Local-energy lower bounds in the S sector of charges −2, −1, +5 with masses 1, 1, ∞

Particles 1, 2 and 3 have charges −2, −1, +5 and masses 1, 1, ∞, and move in continuous space. With ħ = 1,
H = p₁²/2 + p₂²/2 − 10/r₁ − 5/r₂ + 2/r₁₂,
where r₁ and r₂ are measured from particle 3.
The S sector has L = 0 and even parity. Its continuum starts at E∞ = −50, the 1s energy of the pair (1, 3). Bound the bottom E₁ of its spectrum from below without knowing any higher level, with gaps relative to the binding energy B = E∞ − E₁.

Bounds and the final range are rounded outwards (lower ends down, upper ends up). Gaps come from the printed numbers.

Barta's inequality. Take φ = exp(−S), which needn't be normalizable. Writing ψ = φf gives ⟨H⟩ = ∫ |φ|² Σᵢ|∇ᵢf|²/(2mᵢ) + ⟨Hφ/φ⟩, so E₁ is at least the infimum of the local energy Hφ/φ = V + Σᵢ(ΔᵢS − |∇ᵢS|²)/(2mᵢ). The poles of the potential V cancel if S's slope in each distance is exactly that pair's reduced mass times its attraction, here 1 × 10, 1 × 5 and −0.5 × 2. That gives S₀ = 10r₁ + 5r₂ − r₁₂ and, with θᵢ the angle at particle i,
Hφ/φ = −63.5 + 10 cos θ₁ + 5 cos θ₂.
This is least on a straight line, since a stationary triangle would need all three cosines' coefficients to share a strict sign. With particle 1, 2 or 3 in the middle it is −68.5, −58.5 or −48.5, so E₁ ≥ −68.5. Dropping the repulsion gives −62.5, which is better. From above, 140 Hylleraas terms give E₁ ≤ −55.3225, which sets the scale B ≈ 5.323.

Cubic corrections. Take S = S₀ + P/(ℓ² + r₁² + r₂²) with ℓ = 0.2, where the cubic P leaves those slopes unchanged wherever two particles meet. Hφ/φ is concave in P, so the best P solves a convex problem. Its terms were dropped one at a time, always the one least missed on a sample of triangles. The table admits them in the reverse order, and gives the best bound so far:
term added | E₁ ≥ | gap/B
r₂(r₁² − r₁₂²) | −68.5 | 2.5
r₁² | −65.6 | 1.9
r₁³ | −64.91 | 1.8
[r₁r₂(r₁ + r₂ − r₁₂) + r₁₂(r₁² + r₂²)/2] | −63.7 | 1.6
r₁(r₂² − r₁₂²) | −61.69 | 1.2
r₁₂³ | −61.08 | 1.1
r₂³ | −59.49 | 0.78
r₂² | −58.23 | 0.55
r₁₂² | −58.18 | 0.54
r₁₂(r₁² − r₂²) | −58.18 | 0.54
With all the terms, ℓ = 0.06 gives −58.91, ℓ = 0.5 gives −58.41 and ℓ = 1 gives −59.28.

Certificates. Clearing denominators turns Hφ/φ − E into a polynomial of degree 11, and its Bernstein coefficients are checked to be nonnegative on boxes of size and shape that cover all triangles, however large. With P's coefficients rounded, which can cost a little,
P = 0.067r₁² − 0.12r₁³ − 0.47r₂(r₁² − r₁₂²) proves E₁ ≥ −64.92;
P = 0.19r₁² − 0.9r₁³ − 0.12r₁₂³ − 0.45r₁(r₂² − r₁₂²) − 0.54r₂(r₁² − r₁₂²) + 0.54[r₁r₂(r₁ + r₂ − r₁₂) + r₁₂(r₁² + r₂²)/2] proves E₁ ≥ −61.15;
P = 0.246r₁² + 0.153r₂² − 1.28r₁³ − 0.915r₂³ − 0.432r₁₂³ − 0.657r₁(r₂² − r₁₂²) − 0.937r₂(r₁² − r₁₂²) + 0.79[r₁r₂(r₁ + r₂ − r₁₂) + r₁₂(r₁² + r₂²)/2] proves E₁ ≥ −58.26. On a few triangles, the local energy of S₀ compares as follows with that for the last P, whose three parts use the unrounded slopes:
r₁, r₂, r₁₂ | Hφ/φ for S₀ | S's three slopes | V | terms linear in S | quadratic term | Hφ/φ
0.07, 0.14, 0.14 | −56.6 | 10.2, 5.00, −0.595 | −164.3 | 171.0 | −60.6 | −53.9
0.07, 0.14, 0.21 | −48.5 | 10.3, 5.31, −0.702 | −169.0476 | 177.9024 | −56.8478 | −47.9930
0.07, 0.35, 0.42 | −48.5 | 10.1, 4.51, −0.304 | −152.4 | 155.5 | −57.2 | −54.1
0.14, 0.07, 0.07 | −58.5 | 9.82, 5.05, −0.726 | −114.3 | 119.5 | −58.0 | −52.8
0.14, 0.7, 0.7 | −57.6 | 10.0, 4.04, −0.0250 | −75.7 | 76.4 | −58.1 | −57.4
0.21, 0.28, 0.35 | −53.5 | 9.57, 4.61, −0.241 | −59.8 | 56.9 | −54.2 | −57.1
0.35, 0.14, 0.28 | −55.8 | 8.88, 5.08, −0.352 | −57.14 | 57.59 | −50.13 | −49.68
0.42, 0.56, 0.7 | −53.5 | 9.26, 4.43, −0.0686 | −29.9 | 27.5 | −52.0 | −54.4

What holds the cubic bound down at ℓ = 0.2. The dual optimum (uncertified) is a distribution over the triangles where Hφ/φ is least. Each row merges nearby triangles and shows the heaviest:
weight | r₁, r₂, r₁₂
60% | 0.145, 0.303, 0.379
11% | infinitely large, as ≈ 0 : 1.00 : 1.00 (flat)
11% | infinitely large, as 1.00 : 1.00 : ≈ 0 (flat)
10% | 0.0986, 0.0986, ≈ 0 (flat)
5% | ≈ 0, 0.315, 0.315 (flat)
3% | 0.165, ≈ 0, 0.165 (flat)
< 1% | all others

Higher degrees. Take S = S₀ + P/(ℓ² + r₁² + r₂²)ⁿ, with P of degree 2n + 1 and ℓ from a coarse scan:
n | coefficients | ℓ | E₁ ≥ | gap/B | seconds
1 | 10 | 0.2 | −58.18 | 0.54 | 3
2 | 40 | 0.3 | −55.709 | 0.073 | 8
3 | 98 | 0.2 | −55.4032 | 0.015 | 50
So −55.4032 ≤ E₁ ≤ −55.3225. The binding energy lies between 5.3225 and 5.4032.